Counting the levels of a harmonic trap with a soft Coulomb centre

In the continuum in three dimensions, H = −½∇² + V(r) (ħ = 1, unit mass), with V(r) = r²/2 + 10/√(1 + r²). For E = 13, 11 and 9, limit the number N(ℓ) of levels below E with angular momentum ℓ, and the total Σ(2ℓ + 1)N(ℓ).

Limits and their constants are rounded outwards to the digits shown (lower ones down, upper ones up), before being turned into whole counts. The tables' limits and the percentages come from the printed numbers.

In t = ln r, N(ℓ) counts the levels of −d²/dt² − q below −λ², where λ = ℓ + ½ and q = r²(E − V)/0.5. At E = 13, q = 26r² − r⁴ − 20r²/√(1 + r²), which peaks at r ≈ 3.4 and vanishes at 4.67. As q ≤ 101.7 ≤ 10.5², only ℓ ≤ 9 can count (Hardy). Each nodal interval needs its own share of ∫q₊^p dt, where q₊ = max(q, 0) (Bargmann for p = 1, otherwise Glaser–Martin–Grosse–Thirring):
∫q₊ dt ≈ 89.091, times 1/2, gives N ≤ 44.55/λ
∫q₊² dt ≈ 6148.8, times 3/16, gives N ≤ 1153/λ³
∫q₊⁴ dt ≈ 4.4094×10⁷, times 945/8192, gives N ≤ 5087000/λ⁷
Solvable wells in t, with y ∝ r^b, give both limits. Morse's c + A(2y − y²) has ⌈(√A − √(λ² − c))/|b| − ½⌉ levels. A negative count means none. Interval arithmetic proves:
(a) Aimed at ℓ = 6, y = (r/3.3)² allows q ≥ −21.22 + 120(2y − y²), so N ≥ ⌈4.977 − √(λ² + 21.22)/2⌉.
(b) Aimed at ℓ = 0, y = (r/3.4)^(5/2) allows q ≥ 100(2y − y²), so N ≥ ⌈3.500 − 2λ/5⌉.
(c) Aimed at ℓ = 0, y = (r/3.4)² allows q ≤ 110(2y − y²), so N ≤ ⌈4.745 − λ/2⌉.
The table has the three integral limits that depend on λ, which are to be rounded down, and the lettered ones, which are to be rounded up. Then come the range that all the limits prove, and the true N from a validated node count.
ℓ | p=1 | p=2 | p=4 | (a) | (b) | (c) | proved | N
0 | 89.1 | 9230 | 652000000 | 2.66 | 3.30 | 4.50 | 4–5 | 4
1 | 29.7 | 342 | 298000 | 2.55 | 2.90 | 3.995 | 3–4 | 4
2 | 17.9 | 73.8 | 8340 | 2.35 | 2.50 | 3.50 | 3–4 | 3
3 | 12.8 | 26.9 | 791 | 2.08 | 2.10 | 2.995 | 3 | 3
4 | 9.90 | 12.7 | 137 | 1.75 | 1.70 | 2.50 | 2–3 | 2
5 | 8.10 | 6.94 | 33.5 | 1.38 | 1.30 | 1.995 | 2 | 2
6 | 6.86 | 4.20 | 10.4 | 0.99 | 0.90 | 1.50 | 1–2 | 2
7 | 5.94 | 2.74 | 3.82 | 0.57 | 0.50 | 0.995 | 1 | 1
8 | 5.25 | 1.88 | 1.59 | 0.14 | 0.10 | 0.50 | 1 | 1
9 | 4.69 | 1.35 | 0.73 | −0.31 | −0.30 | −0.005 | 0 | 0
The total, 150, is bracketed by 4 + 9 + 15 + 21 + 18 + 22 + 13 + 15 + 17 = 134 and 5 + 12 + 20 + 21 + 27 + 22 + 26 + 15 + 17 = 165. For ℓ ≤ 9, Bargmann alone allows 828, and all the integrals 591. Numerically, as λ rises from ½, N drops at λ ≈ 2.01, 4.42, 6.74 and 8.98. These have Σλ ≈ 22.15 and Σλ³ ≈ 1125, which are 50% and 98% of their Lieb–Thirring limits, 44.55 and 1153.

At E = 11, q = 22r² − r⁴ − 20r²/√(1 + r²), which peaks at r ≈ 3.0 and vanishes at 4.16. As q ≤ 60.16 ≤ 8.5², only ℓ ≤ 7 can count. The integrals are about 49.921, 2057.0 and 5183000, so N ≤ 24.97/λ, 385.7/λ³ and 597900/λ⁷.
(a) Aimed at ℓ = 5, y = (r/3)² allows q ≥ −22.45 + 82(2y − y²), so N ≥ ⌈4.027 − √(λ² + 22.45)/2⌉.
(b) Aimed at ℓ = 0, y = (r/3.1)^(5/2) allows q ≥ −0.29 + 58(2y − y²), so N ≥ ⌈2.546 − 2√(λ² + 0.29)/5⌉.
(c) Aimed at ℓ = 0, y = (r/3)² allows q ≤ 61(2y − y²), so N ≤ ⌈3.406 − λ/2⌉.
ℓ | p=1 | p=2 | p=4 | (a) | (b) | (c) | proved | N
0 | 49.94 | 3090 | 76600000 | 1.64 | 2.25 | 3.16 | 3–4 | 3
1 | 16.7 | 115 | 35000 | 1.54 | 1.90 | 2.66 | 2–3 | 3
2 | 9.99 | 24.7 | 980 | 1.34 | 1.52 | 2.16 | 2–3 | 2
3 | 7.14 | 8.996 | 92.93 | 1.08 | 1.12 | 1.66 | 2 | 2
4 | 5.55 | 4.24 | 16.1 | 0.75 | 0.73 | 1.16 | 1–2 | 1
5 | 4.54 | 2.32 | 3.93 | 0.39 | 0.33 | 0.66 | 1 | 1
6 | 3.85 | 1.41 | 1.22 | 0.005 | −0.07 | 0.16 | 1 | 1
7 | 3.33 | 0.92 | 0.45 | −0.41 | −0.47 | −0.34 | 0 | 0
The total, 69, is bracketed by 3 + 6 + 10 + 14 + 9 + 11 + 13 = 66 and 4 + 9 + 15 + 14 + 18 + 11 + 13 = 84.

At E = 9, q = 18r² − r⁴ − 20r²/√(1 + r²), which peaks at r ≈ 2.6 and vanishes at 0.522 and 3.55. As q ≤ 27.51 ≤ 5.5², only ℓ ≤ 4 can count. The integrals are about 20.081, 389.58 and 207320, so N ≤ 10.05/λ, 73.05/λ³ and 23920/λ⁷.
(a) Aimed at ℓ = 3, y = (r/2.6)^(5/2) allows q ≥ −2.87 + 30(2y − y²), so N ≥ ⌈1.690 − 2√(λ² + 2.87)/5⌉.
(b) Aimed at ℓ = 0, y = (r/2.7)^(5/2) allows q ≥ −1.48 + 27(2y − y²), so N ≥ ⌈1.578 − 2√(λ² + 1.48)/5⌉.
(c) Aimed at ℓ = 0, y = (r/2.6)² allows q ≤ 28(2y − y²), so N ≤ ⌈2.146 − λ/2⌉.
ℓ | p=1 | p=2 | p=4 | (a) | (b) | (c) | proved | N
0 | 20.1 | 585 | 3070000 | 0.98 | 1.05 | 1.90 | 2 | 2
1 | 6.70 | 21.7 | 1400 | 0.78 | 0.80 | 1.40 | 1–2 | 1
2 | 4.02 | 4.68 | 39.2 | 0.48 | 0.46 | 0.90 | 1 | 1
3 | 2.88 | 1.71 | 3.72 | 0.13 | 0.09 | 0.40 | 1 | 1
4 | 2.24 | 0.81 | 0.65 | −0.24 | −0.29 | −0.10 | 0 | 0
The total, 17, is bracketed by 2 + 3 + 5 + 7 = 17 and 2 + 6 + 5 + 7 = 20.